Is the CCSD density matrix that of any state? Methylketene (CH₃CHCO) with C1–C2 at 2.2 Å, (8e, 8o)

The model geometry is Cs, with these bond lengths in Å: C1–O 1.17; C1–C2 1.29; C2–C3 1.50; C2–H1 1.08; C3–H2, C3–H4 1.09; C3–H3 1.09. Angles: O–C1–C2 180°, C1–C2–C3 124°, H1–C2–C3 117°, H3–C3–C2 111°, H2–C3–C2 110°. Dihedrals: H2–C3–C2–C1 −120°, C1–C2–C3–H3 0°, H1–C2–C3–H3 180°. From there C1–C2 is set to 2.2 Å, the pieces moving rigidly. H is the Coulomb Hamiltonian of 8 electrons in the 8 natural orbitals of a ¹A′ CASSCF/6-31G solution, with 11 inner orbitals (9 a′, 2 a″) kept full. This finite model is defined by its integrals in double precision, and its lower bounds say nothing about the continuum.

Orbitals (Cs labels; main atomic weights):
1 (a′): σ(C1–O); O 2p 66%, C1 2s 21%
2 (a′): π(C1–O); O 2p 68%, C1 2p 32%
3 (a′): σ(C1–C2); C1 2s 40%, C1 2p 32%
4 (a″): π(C1–C2); C2 2p 72%, C1 2p 21%
5 (a′): σ*(C1–C2); C2 2p 50%, C1 2s 19%, C2 2s 18%
6 (a″): π*(C1–O, C1–C2); C1 2p 59%, C2 2p 24%
7 (a′): π*(C1–O); C1 2p 65%, O 2p 32%
8 (a′): σ*(C1–O); C1 2p 38%, O 2p 20%, O 2s 14%, non-valence 13%

The determinant Φ with occupations |22220000⟩ lies at −190.4126 hartree. E is H's lowest singlet eigenvalue, in millihartree (mEh) from there, and −E will be called the correlation energy. Which positivity conditions do the CCSD moments break, and does that take the CCSD energy below E?

Energy bounds are rounded outwards (lower ones down, upper ones up), and the Hartree–Fock, MP2, CCSD and CCSD(T) energies towards E. The bounds' gaps, and the percentages that follow, come from the printed numbers.

⟨H⟩ is linear in the one- and two-electron density matrices (the moments), so its minimum under conditions that every state obeys is a lower bound, here certified in interval arithmetic. The minimizing moments are called the optimum. With annihilators a, occupations n = a†a and their total N, ⟨B†B⟩ ≥ 0 for any linear combination B of monomials aa (D), a†a† (Q) or a†a (G). For aaa (T1) or a†aa (T2), the three-electron terms cancel in ⟨B†B + BB†⟩ ≥ 0. The moments are spin-invariant, and obey the sum rules ⟨X(N − 8)⟩ = ⟨XS_z⟩ = 0 for X = 1 or a†a.

Full CI (924 ¹A′ functions) gives a state Ψ with the leading weights |22220000⟩ 0.698, |22202000⟩ 0.137, |22111100⟩ 0.066, |22200200⟩ 0.029, |20220020⟩ 0.017, |22002200⟩ 0.0074. Another singlet lies only about 49 mEh higher, so an optimum may resemble a mixture of states more than Ψ. Ψ proves E ≤ −184.50 and is numerically exact, so a lower bound's gap to that is its own slack. MP2, CCSD (iterated from the CISD amplitudes) and CCSD(T) are floating-point values for the same H, on the restricted Hartree–Fock solution that Φ relaxes to. Its HOMO–LUMO gap is 0.37 hartree. In mEh from Φ, it lies at −34.86, MP2 at −118.16, CCSD at −178.14 and CCSD(T) at −183.14.

The CCSD moments are symmetrized matrix elements between its left (Λ) and right states. They obey the sum rules and give its energy, but since the two states differ, squares need not be positive. Like the optima, they are uncertified. In this selection, n with no arrow counts both spins, and S is an orbital's spin.
rounded mean of | Ψ | CCSD | DQG+T1+T2 | DQG
n₁ | 1.980 | 1.982 | 1.979 | 1.971
n₂ | 1.936 | 1.943 | 1.933 | 1.911
n₃ | 1.880 | 1.903 | 1.875 | 1.870
n₄ | 1.554 | 1.505 | 1.547 | 1.504
n₅ | 0.399 | 0.482 | 0.403 | 0.416
n₆ | 0.164 | 0.107 | 0.171 | 0.202
n₇ | 0.067 | 0.060 | 0.072 | 0.100
n₈ | 0.019 | 0.018 | 0.020 | 0.025
a†₅↑a†₅↓a₄↓a₄↑ | −0.325 | −0.378 | −0.317 | −0.284
a†₆↑a†₆↓a₄↓a₄↑ | −0.157 | −0.093 | −0.157 | −0.174
a†₇↑a†₇↓a₂↓a₂↑ | −0.149 | −0.146 | −0.149 | −0.168
S₅·S₆ | −0.038 | −0.035 | −0.041 | −0.043
S₃·S₄ | −0.038 | −0.035 | −0.040 | −0.036

An eigenvalue is the least value of a condition's mean square over B with coefficients of norm 1. For the CCSD moments:
condition | eigenvalue | its operator B
D | −0.0029 | 0.93 a₆↓a₆↑ − 0.19 a₆↓a₄↑ + 0.19 a₆↑a₄↓ − 0.18 a₅↓a₅↑ + …
Q | −0.0021 | 0.92 a†₃↑a†₃↓ + 0.22 a†₃↑a†₅↓ − 0.22 a†₃↓a†₅↑ − 0.16 a†₂↑a†₂↓ + …
G | −0.0041 | 0.52 a†₃↑a₅↑ + 0.52 a†₃↓a₅↓ + 0.43 a†₄↑a₆↑ + 0.43 a†₄↓a₆↓ − 0.11 a†₂↑a₇↑ + …
T1 | −0.0026 | 0.51 a₆↑a₃↓a₃↑ − 0.46 a₅↓a₄↑a₃↑ + 0.36 a₆↑a₄↓a₄↑ + 0.31 a₅↑a₄↑a₃↓ − 0.29 a₆↑a₅↓a₃↑ + …
T2 | −0.013 | 0.35 n₆↑a₄↑ − 0.35 a†₄↓a₅↓a₅↑ + 0.31 n₅↓a₄↑ + 0.29 n₅↑a₄↑ + 0.28 n₆↓a₄↑ + …

CCSD violates D, for example on orbitals 3 [σ(C1–C2)], 5 [σ*(C1–C2)] and 6 [π*(C1–O, C1–C2)]. Take B₁ = a₃↓a₃↑, B₂ = a₅↓a₅↑ and B₃ = a₆↓a₆↑.
rounded mean of | Ψ | CCSD
B₁†B₁ = n₃↑n₃↓ | 0.9001 | 0.9122
B₂†B₂ = n₅↑n₅↓ | 0.1596 | 0.2026
B₃†B₃ = n₆↑n₆↓ | 0.0456 | 0.0164
B₁†B₂ = a†₃↑a†₃↓a₅↓a₅↑ | −0.0856 | −0.0512
B₁†B₃ = a†₃↑a†₃↓a₆↓a₆↑ | −0.0691 | −0.0754
B₂†B₃ = a†₅↑a†₅↓a₆↓a₆↑ | 0.0688 | 0.0525
For B = B₁ − 3B₂ + 12B₃, the last column gives ⟨B†B⟩ = 0.9122 + 9×0.2026 + 144×0.0164 + 6×0.0512 − 24×0.0754 − 72×0.0525 = −0.1852, against 2.8045 in Ψ.

CCSD violates Q, for example on orbitals 2 [π(C1–O)], 4 [π(C1–C2)] and 6 [π*(C1–O, C1–C2)]. Take B₁ = a†₂↑a†₆↑ and B₂ = a†₂↑a†₄↑.
rounded mean of | Ψ | CCSD
B₁†B₁ = (1−n₂↑)(1−n₆↑) = 1 − n₂↑ − n₆↑ + n₂↑n₆↑ | 0.02844 | 0.02833
B₂†B₂ = (1−n₂↑)(1−n₄↑) = 1 − n₂↑ − n₄↑ + n₂↑n₄↑ | 0.00686 | 0.00022
B₁†B₂ = −(1 − n₂↑)a†₄↑a₆↑ | 0.00052 | −0.00394
In the last column the cross term's size exceeds the Cauchy–Schwarz limit √(0.02833×0.00022) = 0.00250. For B = B₁ + 5B₂, ⟨B†B⟩ = 0.02833 + 25×0.00022 − 10×0.00394 = −0.00557, against 0.20514 in Ψ.

CCSD violates G, for example on orbitals 3 [σ(C1–C2)], 4 [π(C1–C2)], 5 [σ*(C1–C2)] and 6 [π*(C1–O, C1–C2)]. Take B₁ = a†₅↑a₃↓, B₂ = a†₆↑a₄↓ and B₃ = a†₄↑a₆↓.
rounded mean of | Ψ | CCSD
B₁†B₁ = n₃↓(1−n₅↑) = n₃↓ − n₃↓n₅↑ | 0.7658 | 0.7205
B₂†B₂ = n₄↓(1−n₆↑) = n₄↓ − n₄↓n₆↑ | 0.7453 | 0.7161
B₃†B₃ = (1−n₄↑)n₆↓ = n₆↓ − n₄↑n₆↓ | 0.0507 | 0.0171
B₁†B₂ = a†₃↓a₅↑a†₆↑a₄↓ = −a†₃↓a†₆↑a₅↑a₄↓ | −0.0217 | −0.0120
B₁†B₃ = a†₃↓a₅↑a†₄↑a₆↓ = a†₃↓a†₄↑a₆↓a₅↑ | −0.0785 | −0.0664
B₂†B₃ = a†₄↓a₆↑a†₄↑a₆↓ = −a†₄↑a†₄↓a₆↓a₆↑ | 0.1567 | 0.0934
For B = 2B₁ − 3B₂ + 21B₃, the last column gives ⟨B†B⟩ = 4×0.7205 + 9×0.7161 + 441×0.0171 + 12×0.0120 − 84×0.0664 − 126×0.0934 = −0.3340, against 6.0518 in Ψ.

CCSD violates T1, for example on orbitals 3 [σ(C1–C2)], 4 [π(C1–C2)], 5 [σ*(C1–C2)] and 6 [π*(C1–O, C1–C2)]. Take B₁ = a₄↑a₃↓a₃↑, B₂ = a₆↓a₆↑a₄↑ and B₃ = a₅↓a₅↑a₄↑ (braces are anticommutators).
rounded mean of | Ψ | CCSD
{B₁†, B₁} = n₃↑n₃↓n₄↑ + (1−n₃↑)(1−n₃↓)(1−n₄↑) = 1 − n₃↑ − n₃↓ − n₄↑ + n₃↑n₃↓ + n₃↑n₄↑ + n₃↓n₄↑ | 0.7358 | 0.7035
{B₂†, B₂} = n₄↑n₆↑n₆↓ + (1−n₄↑)(1−n₆↑)(1−n₆↓) | 0.1456 | 0.2034
{B₃†, B₃} = n₄↑n₅↑n₅↓ + (1−n₄↑)(1−n₅↑)(1−n₅↓) | 0.0389 | 0.0144
{B₁†, B₂} = [n₄↑ + (1−n₄↑)]a†₃↑a†₃↓a₆↓a₆↑ = a†₃↑a†₃↓a₆↓a₆↑ | −0.0691 | −0.0754
{B₁†, B₃} = [n₄↑ + (1−n₄↑)]a†₃↑a†₃↓a₅↓a₅↑ = a†₃↑a†₃↓a₅↓a₅↑ | −0.0856 | −0.0512
{B₂†, B₃} = [n₄↑ + (1−n₄↑)]a†₆↑a†₆↓a₅↓a₅↑ = a†₆↑a†₆↓a₅↓a₅↑ | 0.0688 | 0.0525
For B = B₁ − 4B₂ + 16B₃, the last column gives ⟨B†B + BB†⟩ = 0.7035 + 16×0.2034 + 256×0.0144 + 8×0.0754 − 32×0.0512 − 128×0.0525 = −0.1109, against 2.0310 in Ψ.

CCSD violates T2, for example on orbitals 4 [π(C1–C2)], 5 [σ*(C1–C2)] and 6 [π*(C1–O, C1–C2)]. Take B₁ = a†₄↓a₆↑a₅↑, B₂ = a†₅↓a₆↑a₄↑ and B₃ = a†₆↓a₅↑a₄↑.
rounded mean of | Ψ | CCSD
{B₁†, B₁} = (1−n₄↓)n₅↑n₆↑ + n₄↓(1−n₅↑)(1−n₆↑) = n₄↓ − n₄↓n₅↑ − n₄↓n₆↑ + n₅↑n₆↑ | 0.73961 | 0.70670
{B₂†, B₂} = n₄↑(1−n₅↓)n₆↑ + (1−n₄↑)n₅↓(1−n₆↑) | 0.14565 | 0.20346
{B₃†, B₃} = n₄↑n₅↑(1−n₆↓) + (1−n₄↑)(1−n₅↑)n₆↓ | 0.04234 | 0.01549
{B₁†, B₂} = −[n₆↑ + (1−n₆↑)]a†₅↑a†₅↓a₄↓a₄↑ = −a†₅↑a†₅↓a₄↓a₄↑ | 0.32538 | 0.37801
{B₁†, B₃} = [n₅↑ + (1−n₅↑)]a†₆↑a†₆↓a₄↓a₄↑ = a†₆↑a†₆↓a₄↓a₄↑ | −0.15667 | −0.09342
{B₂†, B₃} = −[n₄↑ + (1−n₄↑)]a†₆↑a†₆↓a₅↓a₅↑ = −a†₆↑a†₆↓a₅↓a₅↑ | −0.06879 | −0.05250
For B = 3B₁ − 7B₂ − 5B₃, the last column gives ⟨B†B + BB†⟩ = 9×0.70670 + 49×0.20346 + 25×0.01549 − 42×0.37801 + 30×0.09342 − 70×0.05250 = −0.03173, against 1.07068 in Ψ.

The lower bounds L are:
conditions | L | gap over −E | seconds
DQ | −1094.86 | 493% | 0.3
DQG | −217.81 | 18% | 0.6
DQG+T1 | −196.27 | 6.4% | 1.4
DQG+T1+T2 | −186.81 | 1.3% | 9.6
Each comes with an identity ⟨H⟩ − L = a sum of squares, which holds for any moments that obey the sum rules. Split by condition, the certificates found give, in mEh:
certificate | moments | D | Q | G | T1 | T2 | rounding | ⟨H⟩ − L
DQ | Ψ | 416.55 | 493.80 | – | – | – | 0.01 | 910.36
DQ | CCSD | 428.38 | 488.34 | – | – | – | 0.00 | 916.72
DQG | Ψ | 4.10 | 5.86 | 23.34 | – | – | 0.01 | 33.31
DQG | CCSD | 3.97 | 5.55 | 30.14 | – | – | 0.01 | 39.67
DQG+T1 | Ψ | 0.44 | 0.84 | 4.47 | 6.01 | – | 0.01 | 11.77
DQG+T1 | CCSD | 0.24 | 0.71 | 10.32 | 6.86 | – | 0.00 | 18.13
DQG+T1+T2 | Ψ | 0.08 | 0.14 | 0.41 | 0.23 | 1.44 | 0.01 | 2.31
DQG+T1+T2 | CCSD | 0.01 | −0.06 | 1.74 | 0.46 | 6.51 | 0.01 | 8.67

CCSD is at least 6.36 mEh above E (about 3.4% of −E), although no state has its moments. CCSD(T) is at least 1.36 mEh above E (about 0.74% of −E). MP2 is at least 66.34 mEh above E (about 36% of −E).